SU(4) electrons at fillings 2/5, 4/5 and 7/3 of the n = 2 Landau level, with Rytova–Keldysh screening

Electrons with four degenerate flavours on the infinite plane are confined to the n = 2 Landau level, with ν particles per flux quantum. Lengths are in magnetic lengths ℓ, and energies in e²/ℓ. The sheet is polarizable, with screening length 1.5. The pair potential is v(r) = ∫₀^∞ exp(−z) dz/√(r² + 2.25z²), with transform v̂(k) = 2π/(k(1 + 1.5k)). The level's form factor is F = 1 − x + (1/8)x², with x = k². We bound ε, the least interaction energy per particle less the uniform mean field, over all flavour states, in this projected model.

Bounds are rounded outwards: lower ones and their terms down, and upper ones (the trial states' energies) up. Gaps and percentages come from the printed numbers.

The guiding centres Rⱼ have a structure factor s = ⟨|Σⱼ exp(ik·Rⱼ)|²⟩/N ≥ 0, averaged over angles and without the mean density's peak. Write x = k² and [f] = ∫s f exp(−x/2) dx. A particle has on average aₘ = 2ν − 2(−1)ᵐ + [Lₘ] ≥ 0 partners of relative angular momentum m, with Laguerre's Lₘ(x). Swapping a pair's flavours gives −(−1)ᵐ, so the SU(4) generators' structure factor, also nonnegative, has moments [Lₘ]′ = 15/2 − (5/4)aₘ for even m and −15/2 + (3/4)aₘ for odd m. Pairs of holes can't be negative in number either, so aₘ ≥ 20 − 40/ν for odd m and 12 − 24/ν for even m. With U = (1 − x + (1/8)x²)² v̂/(4π), ε = ε₀ + [U]/2, where ε₀ = −½∫U exp(−x/2) dx = −0.21323, rounded down. Since s ≥ 0, any W ≤ U has [W] ≤ [U], and any Y ≥ 0 has [Y] ≥ 0. A certificate is a W whose moment the constraints bound from below. Interval arithmetic proves each inequality for all x > 0.

ν = 2/5.
W = 0.0113L₀ + 0.0066L₂ + 0.0017L₃ + 0.0092L₄ + 0.002L₅ = 0.0308 − 0.0651x + 0.0869x²/2 − 0.0585x³/6 + 0.0192x⁴/24 − 0.002x⁵/120 ≤ U

x | 0.5 | 1.2 | 2.5 | 4 | 7 | 9.6 | 15.4
U | 0.09684 | 0.00007 | 0.04845 | 0.06250 | 0.00059 | 0.2436 | 4.300
W | 0.00794 | 0.00002 | 0.01689 | 0.02933 | 0.00058 | 0.2198 | 4.283

So [W] = 0.0468 − 0.0616ν + 0.0113a₀ + 0.0066a₂ + 0.0017a₃ + 0.0092a₄ + 0.002a₅, and ε ≥ −0.21323 + 0.01108 = −0.20215.

ν = 4/5.
W = 0.0066875L₀ + 0.00435L₂ + 0.00647L₄ + 0.00071L₅ = 0.0182175 − 0.03813x + 0.05027x²/2 − 0.03298x³/6 + 0.01002x⁴/24 − 0.00071x⁵/120 ≤ U
Y = 0.00001L₀ ≥ 0

x | 0.5 | 1.2 | 2.5 | 4 | 7 | 9.5 | 15 | 26.5
U | 0.09684 | 0.00007 | 0.04845 | 0.06250 | 0.00059 | 0.2231 | 3.783 | 43.20
W | 0.00478 | 0.00001 | 0.00983 | 0.01689 | 0.00054 | 0.1545 | 3.193 | 42.94
Y | 0.00001 | 0.00001 | 0.00001 | 0.00001 | 0.00001 | 0.00001 | 0.00001 | 0.00001

So [W] − [Y]′ = 0.03352 − 0.036435ν + 0.0067a₀ + 0.00435a₂ + 0.00647a₄ + 0.00071a₅, and ε ≥ −0.21323 + 0.00218 = −0.21105.

ν = 7/3. No short certificate was found that gains much.

Upper bounds come from Hartree–Fock states with full flavours and one partly filled. Uniform occupation f of a flavour gives its particles fε₀.

State | ν = 2/5 | ν = 4/5 | ν = 7/3
uniform occupation | −0.0852 | −0.1705 | −0.1929
stripes | −0.1824 (period 6.2) | −0.2002 (period 6.4) | −0.2080 (period 6.2)
triangular Wigner crystal | −0.1765 | −0.2039 (of holes) | −0.2076
triangular crystal of 2-particle bubbles | −0.1844 | −0.2024 (of holes) | −0.2090
triangular crystal of 3-particle bubbles | −0.1860 | −0.1949 (of holes) | −0.2085
triangular crystal of 4-particle bubbles | −0.1795 | – | −0.2065

Optimized lower bounds follow, first from the pair constraints up to a given m, and last with one group of them left out.

Constraints | ν = 2/5 | ν = 4/5 | ν = 7/3 | Time
s ≥ 0 alone | −0.2133 | −0.2133 | −0.2133 | –
m ≤ 1 | −0.2133 | −0.2133 | −0.2133 | 0.1 s
m ≤ 3 | −0.2133 | −0.2133 | −0.2133 | 0.1 s
m ≤ 5 | −0.2021 | −0.2110 | −0.2133 | 0.3 s
m ≤ 7 | −0.2020 | −0.2107 | −0.2133 | 0.2 s
m ≤ 11 | −0.2019 | −0.2107 | −0.2133 | 0.1 s
m ≤ 15 | −0.2019 | −0.2107 | −0.2133 | 0.2 s
m ≤ 19 | −0.2019 | −0.2107 | −0.2133 | 0.3 s
m ≤ 19 without aₘ ≥ 0 | −0.2133 | −0.2133 | −0.2133 | –
m ≤ 19 without the flavour channel | −0.2019 | −0.2107 | −0.2133 | –
m ≤ 19 without hole pairs | – | – | −0.2133 | –

With gaps relative to the best trial energy:
At ν = 2/5, −0.2019 ≤ ε ≤ −0.1860 (8.5%); at maximal polarization, the pair constraints of the one partly filled flavour give ε ≥ −0.2018.
At ν = 4/5, −0.2107 ≤ ε ≤ −0.2039 (3.3%); at maximal polarization, the pair constraints of the one partly filled flavour give ε ≥ −0.2073.
At ν = 7/3, −0.2133 ≤ ε ≤ −0.2090 (2.1%); at maximal polarization, the pair constraints of the one partly filled flavour give ε ≥ −0.2111.

The first amplitudes at the relaxations' optima are uncertified, and 0 means under 0.0005. They're left out for ν = 7/3.

m | 0 | 1 | 2 | 3 | 4 | 5 | 6 | 7
pseudopotential Vₘ | 0.355 | 0.298 | 0.283 | 0.258 | 0.246 | 0.220 | 0.201 | 0.186
ν = 2/5: aₘ with pair constraints | 0 | 1.75 | 0 | 0 | 0 | 0 | 0 | 3.37
in the best trial state | 0 | 1.54 | 0 | 0.87 | 0 | 1.00 | 0 | 1.50
ν = 4/5: aₘ with pair constraints | 0 | 3.22 | 0 | 2.94 | 0 | 0.78 | 4.25 | 0
in the best trial state | 0 | 3.00 | 0 | 3.04 | 0 | 3.18 | 0 | 3.35